A ground-state bootstrap for the XXZ chain with second-neighbour Ising bonds

Each site n ∈ ℤ has a spin ½, with Pauli matrices Xₙ, Yₙ, Zₙ, and

H = Σₙ [XₙXₙ₊₁ + YₙYₙ₊₁ + 2 ZₙZₙ₊₁ − 0.5 ZₙZₙ₊₂].

Without a trial state, bound ⟨ZₙZₙ₊₁⟩ and the energy per site, e, in every translation-invariant ground state.

Bounds are rounded outwards (lower ones down, upper ones up). Widths and percentages come from the printed bounds.

A ground state is stationary and no local operator A can lower its energy, so ⟨[H, A]⟩ = 0 and ⟨A†[H, A]⟩ ≥ 0. Here

[H, Xₙ] = 2i(−Yₙ₋₁Zₙ + 2Zₙ₋₁Yₙ + 2YₙZₙ₊₁ − ZₙYₙ₊₁ − 0.5Zₙ₋₂Yₙ − 0.5YₙZₙ₊₂),
[H, Yₙ] = 2i(Xₙ₋₁Zₙ − 2Zₙ₋₁Xₙ − 2XₙZₙ₊₁ + ZₙXₙ₊₁ + 0.5Zₙ₋₂Xₙ + 0.5XₙZₙ₊₂),
[H, Zₙ] = 2i(−Xₙ₋₁Yₙ + Yₙ₋₁Xₙ + XₙYₙ₊₁ − YₙXₙ₊₁).

A semidefinite program over locally translation-invariant density matrices on four spins gives only ⟨ZₙZₙ₊₁⟩ ≥ −1. Each line adds one equation, or the real part of one inequality, rescaled and with its strings translated to the origin. It was picked for its gain and brevity, from up to 12 violated ones tried at that step. Its value at the previous optimum and the program's new bound follow. Any last steps that gained almost nothing are left out.
- A = 2Z₁ − 2Z₂ + iY₁X₂: ⟨13X₁X₂ + 13Y₁Y₂ − 2Z₁Z₂ + 2X₁X₃ + 2Y₁Y₃ − Z₁Z₃⟩ ≤ −4 (was 1.00), and now ⟨ZₙZₙ₊₁⟩ ≥ −0.981.

Starting afresh from ⟨ZₙZₙ₊₁⟩ ≤ 1:
- A = Y₁ + iX₁Z₂: ⟨4X₁X₂ + 7Z₁Z₂ + 2Z₁Z₃ − Z₁Z₄⟩ ≤ −4 (was 8.00), and now ⟨ZₙZₙ₊₁⟩ ≤ 0.074.
- A = X₁ − 2X₂ − 2iY₁Z₂: ⟨12X₁X₂ − 26Y₁Y₂ − 38Z₁Z₂ − 8Y₁Y₃ + Z₁Z₃ + 2Z₁Z₄⟩ ≥ 16 (was −20.39), and now ⟨ZₙZₙ₊₁⟩ ≤ −0.198.
- A = 2Y₁ + iX₁Z₂ − iZ₁X₂: ⟨8X₁X₂ − 4Y₁Y₂ + 12Z₁Z₂ + 2X₁X₃ − 2Y₁Y₃ + Z₁Z₃ − Z₁Z₄⟩ ≤ −6 (was −4.36), and now ⟨ZₙZₙ₊₁⟩ ≤ −0.254.
- A = 2X₁ − iY₁Z₂ + iZ₁Y₂: ⟨4X₁X₂ − 8Y₁Y₂ − 12Z₁Z₂ + 2X₁X₃ − 2Y₁Y₃ − Z₁Z₃ + Z₁Z₄⟩ ≥ 6 (was 5.36), and now ⟨ZₙZₙ₊₁⟩ ≤ −0.264.

Starting afresh from e ≤ 1.501:
- A = Y₁ + iX₁Z₂: ⟨4X₁X₂ + 7Z₁Z₂ + 2Z₁Z₃ − Z₁Z₄⟩ ≤ −4 (was 8.00), and now e ≤ −0.159.
- A = 2Z₂ + 2iX₁Y₂ − iY₁X₂: ⟨11X₁X₂ + 11Y₁Y₂ + 6Z₁Z₂ + 4X₁X₃ + 2Y₁Y₃ − 13Z₁Z₃ + 2Z₁Z₄⟩ ≤ −6 (was 8.89), and now e ≤ −0.899.
- A = 2X₁ − iY₁Z₂ + iZ₁Y₂: ⟨4X₁X₂ − 8Y₁Y₂ − 12Z₁Z₂ + 2X₁X₃ − 2Y₁Y₃ − Z₁Z₃ + Z₁Z₄⟩ ≥ 6 (was −0.95), and now e ≤ −1.027.

The state may be averaged over complex conjugation and over the Pauli strings that commute with H, which settles many equations. With the remaining ones that fit the window (for single strings A within it), and the inequalities of all A on k adjacent spins, the bounds are as follows. Widths are those of e, relative to the estimate |e| ≈ 2.8256 from the trial state below.

spins | k | equations | ⟨ZₙZₙ₊₁⟩ | e | width / |e| | time
3 | 1 | 0 | −1 to 0.321 | −3.062 to 0.001 | 108% | 0.04 s
4 | 2 | 0 | −0.978 to −0.337 | −3.062 to −1.408 | 59% | 0.07 s
5 | 3 | 6 | −0.906 to −0.506 | −2.899 to −1.988 | 32% | 0.3 s
6 | 4 | 24 | −0.904 to −0.590 | −2.899 to −2.302 | 21% | 7 s

A matrix-product state of bond dimension 32 has ⟨ZₙZₙ₊₁⟩ = −0.8962 and proves e ≤ −2.8256. On six spins:

conditions | ⟨ZₙZₙ₊₁⟩
equations only | −0.948 to 1
equations, k = 1 | −0.948 to 0.300
equations, k = 2 | −0.943 to −0.426
equations, k = 3 | −0.906 to −0.551
equations, k = 4 | −0.904 to −0.590
e ≤ −2.8256 only | −0.954 to −0.750
equations, k = 4, e ≤ −2.8256 | −0.904 to −0.828

The interval from commutators, of width 0.314, is 1.5 times wider than the one from the trial energy, of width 0.204. On six spins positivity alone gives e ≥ −2.899, and commutators add nothing to these digits. Without a trial state, the best bounds are −0.904 ≤ ⟨ZₙZₙ₊₁⟩ ≤ −0.590 and −2.899 ≤ e ≤ −2.302. They come from the first table's row for six spins. The programs' certificates are not printed.